Three-spin clusters in a Heisenberg magnet on an infinite decorated chain of four sites per cell

Site i has spin sᵢ and spin vector Sᵢ (ħ = 1). H is the sum of h over all shifts of the site numbers by multiples of 4. Enclose the ground-state energy per cell, e₀, for
  (a) h = −S₁·S₂ + 4S₁·S₄ + 4S₂·S₃ − S₂·S₇ − S₃·S₄ − S₃·S₅ − S₃·S₆ + 4S₃·S₇, with all spins 1/2
  (b) h = S₁·S₂ + S₁·S₄ + S₂·S₃ + S₂·S₇ + S₃·S₄ + S₃·S₅ + S₃·S₆ + S₃·S₇, with all spins 1/2
  (c) h = S₁·S₂ + 3S₁·S₄ + S₂·S₃ + 3S₂·S₇ + S₃·S₄ + 2S₃·S₅ + S₃·S₆ + S₃·S₇, with all spins 1/2
  (d) h = 5S₁·S₂ + 5S₁·S₄ + 4S₂·S₃ + 5S₂·S₇ + 5S₃·S₄ + S₃·S₅ + S₃·S₆ + 4S₃·S₇, with all spins 1/2

Bounds are rounded outwards (lower ones down, upper ones up). Percentages come from the rounded numbers as printed.

(a) Giving each term its own lowest eigenvalue, e₀ ≥ −41/4. On the doublets of three spins ½, the swaps 2Sᵢ·Sⱼ + ½ act as reflections in mirrors 60° apart. So a cluster with couplings u, v, w has the levels −(u + v + w)/4 ± R/2, with R² = u² + v² + w² − uv − uw − vw, and a quartet at (u + v + w)/4. Translates of a term count as the same term. Split h into these parts:
  −S₁·S₂ + (4/3)S₁·S₄ has R² = 1 + 16/9 + 4/3 = 37/9, minimum −1/12 − √37/6
  (4/3)S₁·S₄ − S₃·S₄ has R² = 16/9 + 1 + 4/3 = 37/9, minimum −1/12 − √37/6
  (15/4)S₂·S₃ − S₂·S₇ + (15/4)S₃·S₇ has R² = 225/16 + 1 + 225/16 + 15/4 − 225/16 + 15/4 = 361/16, minimum −4
  −S₃·S₅ + (4/3)S₅·S₈ has R² = 37/9, minimum −1/12 − √37/6
  −S₃·S₆ + (1/4)S₃·S₇ + (1/4)S₆·S₇ has R² = 1 + 1/16 + 1/16 + 1/4 + 1/4 − 1/16 = 25/16, minimum −1/2
The shared terms add up: 4/3 + 4/3 + 4/3 = 4 for S₁·S₄; 15/4 + 1/4 = 4 for S₂·S₃, S₃·S₇. So e₀ ≥ −19/4 − √37/2 ≥ −7.7914.

For an upper bound, take the state, repeated every eight sites, with
  S₆ + S₁₁ (spin 1) and S₇ + S₁₀ (spin 1) coupled to spin 0, with scalar product −2
  the singlets S₁·S₄ = S₅·S₈ = −3/4
In a group of sites at its largest spin p, Sᵢ acts as sᵢ/p times the group's spin, and an inner bond gives sᵢsⱼ. A bond between separate factors of the state gives ⟨Sᵢᶻ⟩⟨Sⱼᶻ⟩. Two cells give e₀ ≤ [4·(−3/4) + 4·(−1/2) + 4·(−3/4) + 4·(−1/2) − 1/4 − 1/4 + 4·(−1/2)]/2 = −25/4 = −6.25.

Hence −7.7914 ≤ e₀ ≤ −6.25, a gap of 25% of the trial energy's depth below the spectrum's mean (at 0). A ring of 12 sites gives −6.695 (uncertified).

(b) Term by term, e₀ ≥ −6. Split h into these parts:
  S₁·S₄ + S₃·S₄ has R² = 1 + 1 − 1 = 1, minimum −1
  S₂·S₃ + S₂·S₇ + S₃·S₇ has R² = 1 + 1 + 1 − 1 − 1 − 1 = 0, minimum −3/4
  S₃·S₅ + S₃·S₆ + S₅·S₆ has R² = 0, minimum −3/4
So e₀ ≥ −5/2 = −2.5.

For an upper bound, take the state, repeated every four sites, with
  S₂ + S₄ (spin 1) and S₁ + S₃ (spin 1) coupled to spin 0, with scalar product −2
This gives ⟨h⟩ = −1/2 − 1/2 − 1/2 − 1/2 = −2.

Hence −2.5 ≤ e₀ ≤ −2, a gap of 25% of the trial energy's depth below the spectrum's mean (at 0). A ring of 12 sites gives −2.088.

(c) Term by term, e₀ ≥ −39/4. Split h into these parts:
  (1/6)S₁·S₂ + (1/3)S₁·S₄ has R² = 1/36 + 1/9 − 1/18 = 1/12, minimum −1/8 − √3/12
  2S₁·S₄ + S₃·S₄ has R² = 4 + 1 − 2 = 3, minimum −3/4 − √3/2
  S₂·S₃ + S₂·S₇ + S₃·S₇ has R² = 0, minimum −3/4
  (5/3)S₂·S₇ + (5/6)S₇·S₉ has R² = 25/9 + 25/36 − 25/18 = 25/12, minimum −5/8 − 5√3/12
  (1/3)S₂·S₇ + (1/6)S₇·S₁₀ has R² = 1/9 + 1/36 − 1/18 = 1/12, minimum −1/8 − √3/12
  (5/6)S₃·S₅ + (5/6)S₃·S₆ + (5/6)S₅·S₆ has R² = 25/36 + 25/36 + 25/36 − 25/36 − 25/36 − 25/36 = 0, minimum −5/8
  (1/3)S₃·S₅ + (2/3)S₅·S₈ has R² = 1/9 + 4/9 − 2/9 = 1/3, minimum −1/4 − √3/6
Here 1/6 + 5/6 = 1 for S₁·S₂, S₃·S₆; 1/3 + 2 + 2/3 = 3 for S₁·S₄; 1 + 5/3 + 1/3 = 3 for S₂·S₇; 5/6 + 5/6 + 1/3 = 2 for S₃·S₅. So e₀ ≥ −13/4 − 5√3/4 ≥ −5.4151.

For an upper bound, take the state, repeated every four sites, with
  the singlets S₁·S₄ = S₂·S₇ = −3/4
This gives ⟨h⟩ = 3·(−3/4) + 3·(−3/4) = −9/2 = −4.5.

Hence −5.4151 ≤ e₀ ≤ −4.5, a gap of 20% of the trial energy's depth below the spectrum's mean (at 0). A ring of 12 sites gives −4.726.

(d) Term by term, e₀ ≥ −45/2. Split h into these parts:
  (5/2)S₁·S₂ + (5/3)S₁·S₄ has R² = 25/4 + 25/9 − 25/6 = 175/36, minimum −25/24 − 5√7/12
  (3/2)S₁·S₂ + S₂·S₇ has R² = 9/4 + 1 − 3/2 = 7/4, minimum −5/8 − √7/4
  (10/3)S₁·S₄ + 5S₃·S₄ has R² = 100/9 + 25 − 50/3 = 175/9, minimum −25/12 − 5√7/6
  4S₂·S₃ + 4S₂·S₇ + 4S₃·S₇ has R² = 16 + 16 + 16 − 16 − 16 − 16 = 0, minimum −3
  S₃·S₅ + S₃·S₆ + S₅·S₆ has R² = 0, minimum −3/4
Here 5/2 + 3/2 + 1 = 5 for S₁·S₂; 5/3 + 10/3 = 5 for S₁·S₄; 1 + 4 = 5 for S₂·S₇. So e₀ ≥ −15/2 − 3√7/2 ≥ −11.4687.

For an upper bound, take the state, repeated every four sites, with
  S₂ + S₄ (spin 1) and S₁ + S₃ (spin 1) coupled to spin 0, with scalar product −2
This gives ⟨h⟩ = 5·(−1/2) + 5·(−1/2) + 4·(−1/2) + 5·(−1/2) = −19/2 = −9.5.

Hence −11.4687 ≤ e₀ ≤ −9.5, a gap of 21% of the trial energy's depth below the spectrum's mean (at 0). A ring of 12 sites gives −9.792.